Casimir inequalities for a spin-(½, 5/2, ½, ½) Heisenberg strip with four sites, two triangles and one square per cell

Each cell n ∈ ℤ has spins aₙ, bₙ, cₙ and dₙ of lengths ½, 5/2, ½ and ½ (ħ = 1), and

H = Σₙ [aₙ·bₙ + bₙ·dₙ + 2 (aₙ·cₙ + cₙ·dₙ) + bₙ·cₙ + bₙ·aₙ₊₁ + dₙ·bₙ₊₁].

Bound the ground-state energy per cell, e, in exact rationals by adding angular momenta.

Bounds and percentage ranges are rounded outwards (lower ends down, upper ends up), but a fraction's decimal after ≈ is rounded to the nearest. The gap and percentages come from the printed bounds.

Averaged over n, let x = ⟨aₙ·bₙ + bₙ·dₙ⟩/2, y = ⟨aₙ·cₙ + cₙ·dₙ⟩/2, z = ⟨bₙ·cₙ⟩ and u = ⟨bₙ·aₙ₊₁ + dₙ·bₙ₊₁⟩/2, so that e = 2x + 4y + z + 2u. A block here is two groups of spins, with one coupling inside each and one between them. The pairs in a group of total length A add up to [A(A + 1) − Σs(s + 1)]/2, and groups of lengths A ≥ B have a scalar product in [−B(A + 1), AB]. A block's lowest level, averaged over its images under the lattice's symmetries, is a linear inequality on the means, and a linear program combines these.

Single bonds give x ≥ −7/4, y ≥ −3/4, z ≥ −7/4 and u ≥ −7/4, so e ≥ −7/2 − 3 − 7/4 − 7/2 = −47/4 = −11.75.

Blocks of three spins:
- With a₁ + c₁ of length 0 or 1, 2 b₁·(a₁ + c₁) + 7 a₁·c₁ is at least 0 − 21/4 = −21/4 or −7 + 7/4 = −21/4, so 2x + 7y + 2z ≥ −21/4 (the last optimum had −49/4).
- d₁·(b₁ + b₂) ≥ −½×(5 + 1), so x + u ≥ −3 (was −7/2).
- d₁·(c₁ + b₂) ≥ −½×(3 + 1), so y + u ≥ −2 (was −5/2).
Then e = (1/2)(2x + 7y + 2z) + (x + u) + (1/2)(y + u) + (1/2)u ≥ −21/8 − 3 − 1 − 7/8 = −15/2 = −7.5. An optimal point is x = −5/4, y = −1/4, z = −1/2, u = −7/4. Such blocks of four, five or six gain nothing in x, y, z and u alone.

Bring in the uncoupled p = ⟨bₙ·cₙ₊₁ + cₙ·bₙ₊₁⟩/2 and q = ⟨bₙ·bₙ₊₁⟩, which must cancel in the end:
- With b₁ + c₁ + b₂ of length ½, 3/2, 5/2, 7/2, 9/2 or 11/2, 11 d₁·(b₁ + c₁ + b₂) + b₁·c₁ + b₁·b₂ + c₁·b₂ is at least −17, −21, −24, −26, −27 or −27, so 11x + 11y + z + 11u + p + q ≥ −27.
- With b₁ + c₁ of length 2 or 3, −6 b₂·(b₁ + c₁) + 5 b₁·c₁ is at least −30 − 35/4 = −155/4 or −45 + 25/4 = −155/4, so 5z − 6p − 6q ≥ −155/4.
Then e = (2/5)(2x + 7y + 2z) + (6/55)(11x + 11y + z + 11u + p + q) + (1/55)(5z − 6p − 6q) + (4/5)u ≥ −21/10 − 162/55 − 31/44 − 7/5 = −143/20 = −7.15. An optimal point is x = −103/100, y = 1/100, z = −163/100, u = −7/4, p = −3/20, q = 21/4.

Bring in the uncoupled r = ⟨dₙ·aₙ₊₁⟩ and t = ⟨cₙ·aₙ₊₁ + dₙ·cₙ₊₁⟩/2, which must cancel in the end:
- With b₁ + c₁ + a₂ + b₂ of length 0, 1, 2, 3, 4, 5 or 6, 10 d₁·(b₁ + c₁ + a₂ + b₂) + b₁·c₁ + b₁·a₂ + b₁·b₂ + c₁·a₂ + c₁·b₂ + a₂·b₂ is at least −19/2, −37/2, −43/2, −47/2, −49/2, −49/2 or −47/2, so 11x + 10y + z + 11u + p + q + 10r + t ≥ −49/2.
- With b₁ + d₁ and c₁ + a₂ of lengths (2, 0), (2, 1), (3, 0) or (3, 1), 3 (b₁ + d₁)·(c₁ + a₂) + b₁·d₁ + 9 c₁·a₂ is at least 0 − 7/4 − 27/4 = −17/2, −9 − 7/4 + 9/4 = −17/2, 0 + 5/4 − 27/4 = −11/2 or −12 + 5/4 + 9/4 = −17/2, so x + 3y + 3z + 3u + 3r + 9t ≥ −17/2.
- With b₁ + c₁ + a₂ of length 3/2, 5/2 or 7/2, −b₂·(b₁ + c₁ + a₂) + b₁·c₁ + b₁·a₂ + c₁·a₂ is at least −15/4 − 13/4 = −7, −25/4 − 3/4 = −7 or −35/4 + 11/4 = −6, so −x + z + u − p − q + t ≥ −7.
- With c₁ + d₁ of length 0 or 1, −2 a₂·(c₁ + d₁) + c₁·d₁ is at least 0 − 3/4 = −3/4 or −1 + 1/4 = −3/4, so y − 2r − 2t ≥ −3/4.
- With b₁ + c₁ of length 2 or 3, 6 a₂·(b₁ + c₁) + b₁·c₁ is at least −9 − 7/4 = −43/4 or −12 + 5/4 = −43/4, so z + 6u + 6t ≥ −43/4.
Then e = (67/216)(2x + 7y + 2z) + (2/27)(11x + 11y + z + 11u + p + q) + (67/1080)(11x + 10y + z + 11u + p + q + 10r + t) + (1/54)(x + 3y + 3z + 3u + 3r + 9t) + (49/360)(−x + z + u − p − q + t) + (73/216)(y − 2r − 2t) + (7/135)(z + 6u + 6t) ≥ −469/288 − 2 − 3283/2160 − 17/108 − 343/360 − 73/288 − 301/540 = −509/72 ≈ −7.0694. An optimal point is x = −49/48, y = −1/8, z = −7/6, u = −121/72, p = 341/360, q = 3103/720, r = 11/48, t = 1/12.

All two-group blocks of up to six among seven consecutive spins (ordered a₁, b₁, c₁, d₁, a₂, …), with 16 unknowns, give e ≥ −6.9546 from 11 inequalities, a separate certificate that is not printed. The uncoupled p, q, r and t were picked with hindsight, by trying subsets of the means in this program's certificate.

From above, take products of blocks in which two groups at full length are coupled to their least total spin. The projection theorem gives the moments, and a bond between blocks has their product. Periods of 1 and 2 cells were searched.
- Single spins, repeated every cell: point a₁, c₁, d₁ up and b₁ down. Then x = −5/4, y = 1/4, z = −5/4 and u = −5/4, so e ≤ −21/4 = −5.25.
- Pairs, repeated every cell: couple b₁ with c₁ to total spin 2, pointing down, so that ⟨b₁·c₁⟩ = −7/4, ⟨bᶻ₁⟩ = −7/3 and ⟨cᶻ₁⟩ = 1/3; point a₁, d₁ up. Then x = −7/6, y = 1/6, z = −7/4 and u = −7/6, so e ≤ −23/4 = −5.75.
- Up to four spins, repeated every cell: couple b₂ with d₁ + c₂ + a₃ (spin 3/2) to total spin 1, pointing up, so that, for example, ⟨d₁·b₂⟩ = −7/4, ⟨bᶻ₂⟩ = 7/4 and ⟨dᶻ₁⟩ = −1/4. Then x = −7/16, y = 1/16, z = −7/4 and u = −7/4, so e ≤ −47/8 = −5.875.

Numerically, locally translation-invariant density matrices on 9 spins certify e ≥ −6.760 (2 s for the best cluster tried), and a matrix-product state of bond dimension 32 certifies e ≤ −6.677 (1 s). The gap between the rational bounds −6.9546 (from all two-group blocks) and −47/8 is 1.08, about 16% of |e| ≈ 6.677. By the numerical bounds, the rational lower bound's own error is 18 to 26% of that gap.

The matrix-product state has x = −1.294, y = 0.175, z = −1.746, u = −1.521, p = −0.625, q = 4.790, r = 0.243 and t = 0.211 (uncertified). Its excess over −509/72 is the sum of each inequality's slack times its multiplier:

inequality | slack | multiplier | product
2x + 7y + 2z ≥ −21/4 | 0.395 | 67/216 | 0.123
11x + 11y + z + 11u + p + q ≥ −27 | 0.379 | 2/27 | 0.028
11x + 10y + z + 11u + p + q + 10r + t ≥ −49/2 | 0.345 | 67/1080 | 0.021
x + 3y + 3z + 3u + 3r + 9t ≥ −17/2 | 0.558 | 1/54 | 0.010
−x + z + u − p − q + t ≥ −7 | 1.073 | 49/360 | 0.146
y − 2r − 2t ≥ −3/4 | 0.017 | 73/216 | 0.006
z + 6u + 6t ≥ −43/4 | 1.144 | 7/135 | 0.059

These products, from the rounded means, add up to 0.393.

With coupling J on the x, z and u bonds, e = 2Jx + 4y + Jz + 2Ju. Keep to coupled pairs. Other blocks then matter too:
- c₁·(a₁ + d₁) ≥ −½×(1 + 1), so y ≥ −1/2.
- d₁·(b₁ + c₁ + b₂) ≥ −½×(11/2 + 1), so x + y + u ≥ −13/4.
- With a₁ + b₁ of length 2 or 3, 6 c₁·(a₁ + b₁) + a₁·b₁ is at least −9 − 7/4 = −43/4 or −12 + 5/4 = −43/4, so x + 6y + 6z ≥ −43/4.

J | optimal x, y, z, u | e ≥
0 to 8/11 | −5/4, −1/2, 3/8, −3/2 | −2 − (41/8)J
8/11 to 8/7 | −5/4, −1/4, −1/2, −7/4 | −1 − (13/2)J
8/7 to 4 | −5/4, 1/12, −5/3, −7/4 | 1/3 − (23/3)J
4 to 8 | −5/4, 1/6, −7/4, −7/4 | 2/3 − (31/4)J